A one-dimensional atom ABCD with contact forces

The real line holds one particle A of mass 3 and charge −1, one particle B of mass 1 and charge 1, one particle C of mass 5 and charge −1 and a fixed centre D of charge 1. H = Σpᵢ²/2mᵢ + Σgᵢⱼδ(xᵢ − xⱼ) over six pairs (ħ = 1), with the charges' products g(AB) = −1, g(AC) = 1, g(AD) = −1, g(BC) = −1, g(BD) = 1 and g(CD) = −1. Is ABCD stable, and where is the bottom E of its spectrum?

Decimal bounds, including those on the margin of stability, are rounded outwards (lower ones down, upper ones up). Percentages come from the printed bounds.

A pair of reduced mass μ has the cusp exp(−κ|x|), with κ = −μg: κ(AB) = 1 × 3/4 = 3/4, κ(AC) = −1 × 15/8 = −15/8, κ(AD) = 1 × 3 = 3, κ(BC) = 1 × 5/6 = 5/6, κ(BD) = −1 × 1 = −1 and κ(CD) = 1 × 5 = 5. So AB is bound at −½ × 3/4 × 1 = −3/8, AD is bound at −½ × 3 × 1 = −3/2, BC is bound at −½ × 5/6 × 1 = −5/12 and CD is bound at −½ × 5 × 1 = −5/2.

Share each particle's kinetic energy equally among its attractive pairs (two for A, two for B, two for C), which then have reduced masses μ(AB) = 3/2, μ(AD) = 6, μ(BC) = 5/3 and μ(CD) = 10. Dropping the AC and BD repulsion leaves E ≥ −Σμg²/2 = −115/12 ≥ −9.5834.

Barta: E is at least the least Hψ/ψ of any positive ψ. The product ψ of the six cusps cancels every δ, and decays in each gap at the rate a = Σκ of the pairs spanning it. With vᵢ = −∂ᵢ ln ψ/mᵢ, the twelve orderings up to reflection have
ordering | a | v | Hψ/ψ = −Σ½mv² | probability
ABCD | 15/8, 23/24, 7 | −5/8, 11/12, −29/24, 0 | −149/32 | 0.0515
ABDC | 15/8, 23/24, 95/24 | −5/8, 11/12, 0, 19/24 | −247/96 | 0.0911
ACBD | 15/8, 115/12, 7 | −5/8, −37/24, 31/12, 0 | −947/96 | 0.0052
ACDB | 15/8, 115/12, 7/12 | −5/8, −37/24, 0, 7/12 | −643/96 | 0.0619
ADBC | 15/8, 23/8, 95/24 | −5/8, 0, −13/12, 19/24 | −263/96 | 0.0304
ADCB | 15/8, 23/8, 7/12 | −5/8, 0, 11/24, 7/12 | −41/32 | 0.2062
BACD | 7/12, 23/24, 7 | −7/12, −1/8, −29/24, 0 | −123/32 | 0.1657
BADC | 7/12, 23/24, 95/24 | −7/12, −1/8, 0, 19/24 | −169/96 | 0.2930
BCAD | 7/12, 23/8, 7 | −7/12, −11/24, −11/8, 0 | −113/32 | 0.0552
BDAC | 7/12, 115/12, 95/24 | −7/12, 0, 15/8, 19/24 | −673/96 | 0.0293
CABD | 95/24, 115/12, 7 | −19/24, −15/8, 31/12, 0 | −977/96 | 0.0024
CBAD | 95/24, 23/8, 7 | −19/24, 13/12, −11/8, 0 | −479/96 | 0.0081
The least value, in CABD, proves E ≥ −977/96 ≥ −10.1771. The probabilities go as 1/Πa, and averaging with their unrounded values gives E ≤ −2.9054.

The v need not be a gradient. Squaring ∂ᵢ + mᵢvᵢ proves E ≥ −max Σ½mv² whenever the separation speeds of two neighbours, before and after their exchange, add up to at least −2g: 2 for AB, −2 for AC, 2 for AD, 2 for BC, −2 for BD and 2 for CD. The centre D keeps v = 0. The optimum rounds to this, with v reversed and negated in mirror images.
ordering | v | Σ½mv²
ABCD | −0.79, −0.14, −0.99, 0 | 3.3962
ABDC | −0.57, 0.88, 0, 1.01 | 3.4248
ACBD | 0, −0.55, 2.3, 0 | 3.40125
ACDB | −0.34, −1.13, 0, 0.3 | 3.41065
ADBC | −1, 0, −1.12, 0.71 | 3.38745
ADCB | −0.8, 0, 0.87, 1.04 | 3.39305
BACD | −1.26, 0.09, −1.02, 0 | 3.40695
BADC | −1.08, −0.53, 0, 0.98 | 3.40555
BCAD | −1.43, −0.31, −1.2, 0 | 3.4227
BDAC | −0.14, 0, 1.47, 0.26 | 3.42015
CABD | 0, −0.86, 2.14, 0 | 3.3992
CBAD | −0.88, 0, −1, 0 | 3.436
In BADC, for instance, BA has 0.55 + 1.45 = 2 with ABDC, AD has 0.53 + 1.47 = 2 with BDAC and DC has 0.98 + 1.02 = 2 with BACD. Hence E ≥ −3.436.

For an upper bound, let the rate in a gap depend freely on the two groups that it separates: a = 2 for A–BCD, 0.88 for B–ACD, 4.5 for C–ABD, 6.8 for D–ABC, 1.5 for AB–CD, 8.5 for AC–BD and 3.9 for AD–BC.
ordering | probability | v | Σ½mv² | contacts Σga
ABCD | 0.0665 | −2/3, 0.5, −1.06, 0 | 3.601 | −2 − 1.5 − 6.8 = −10.3
ABDC | 0.1005 | −2/3, 0.5, 0, 0.9 | 2.817 | −2 + 1.5 − 4.5 = −5
ACBD | 0.0117 | −2/3, −1.3, 1.7, 0 | 6.337 | 2 − 8.5 + 6.8 = 0.3
ACDB | 0.0907 | −2/3, −1.3, 0, 0.88 | 5.279 | 2 − 8.5 + 0.88 = −5.62
ADBC | 0.0386 | −2/3, 0, −0.6, 0.9 | 2.872 | −2 + 3.9 − 4.5 = −2.6
ADCB | 0.1976 | −2/3, 0, 0.604, 0.88 | 1.966 | −2 − 3.9 − 0.88 = −6.78
BACD | 0.1511 | −0.88, −31/150, −1.06, 0 | 3.260 | −0.88 + 1.5 − 6.8 = −6.18
BADC | 0.2283 | −0.88, −31/150, 0, 0.9 | 2.476 | −0.88 − 1.5 − 4.5 = −6.88
BCAD | 0.0581 | −0.88, −0.604, −29/30, 0 | 2.701 | −0.88 + 3.9 − 6.8 = −3.78
BDAC | 0.0403 | −0.88, 0, 4/3, 0.9 | 5.079 | 0.88 − 8.5 + 4.5 = −3.12
CABD | 0.0052 | −0.9, −4/3, 1.7, 0 | 6.137 | 4.5 − 8.5 + 6.8 = 2.8
CBAD | 0.0114 | −0.9, 0.6, −29/30, 0 | 3.607 | −4.5 − 3.9 − 6.8 = −15.2
The unrounded entries give E ≤ −3.0741, and sums of 3, 8 and 24 such functions give −3.0902, −3.1269 and −3.1616 (0.83 s).

Against E ≤ −3.1616, relative gaps are 203% for shared kinetic energy, 222% for Barta and 7.8% for the unrounded v, whose bound is −3.4075 (20 ms). Dropping the AC repulsion lowers that to −4.586. Dropping the BD repulsion lowers that to −4.101. Uncertified, the optimum's multipliers (and the trial state) give probability 0.174 (0.211) to BADC, 0.126 (0.189) to ADCB and 0.140 (0.138) to BACD, the trial state's three likeliest orderings, while ⟨δ⟩ is 0.86 (0.76) for AB, 0.48 (0.79) for AC, 1.76 (1.70) for AD, 0.77 (0.65) for BC, 0.26 (0.50) for BD and 4.18 (4.53) for CD.

The same bound on the fragments gives thresholds of −23/8 for AB + CD, at least −2.8523 for B + ACD, at least −2.5651 for A + BCD, −23/12 for AD + BC, at least −1.6765 for C + ABD, at least −0.9035 for D + ABC and 0 for AC + BD. So ABCD is stable, by at least 0.2866 and at most 0.5325, against AB + CD.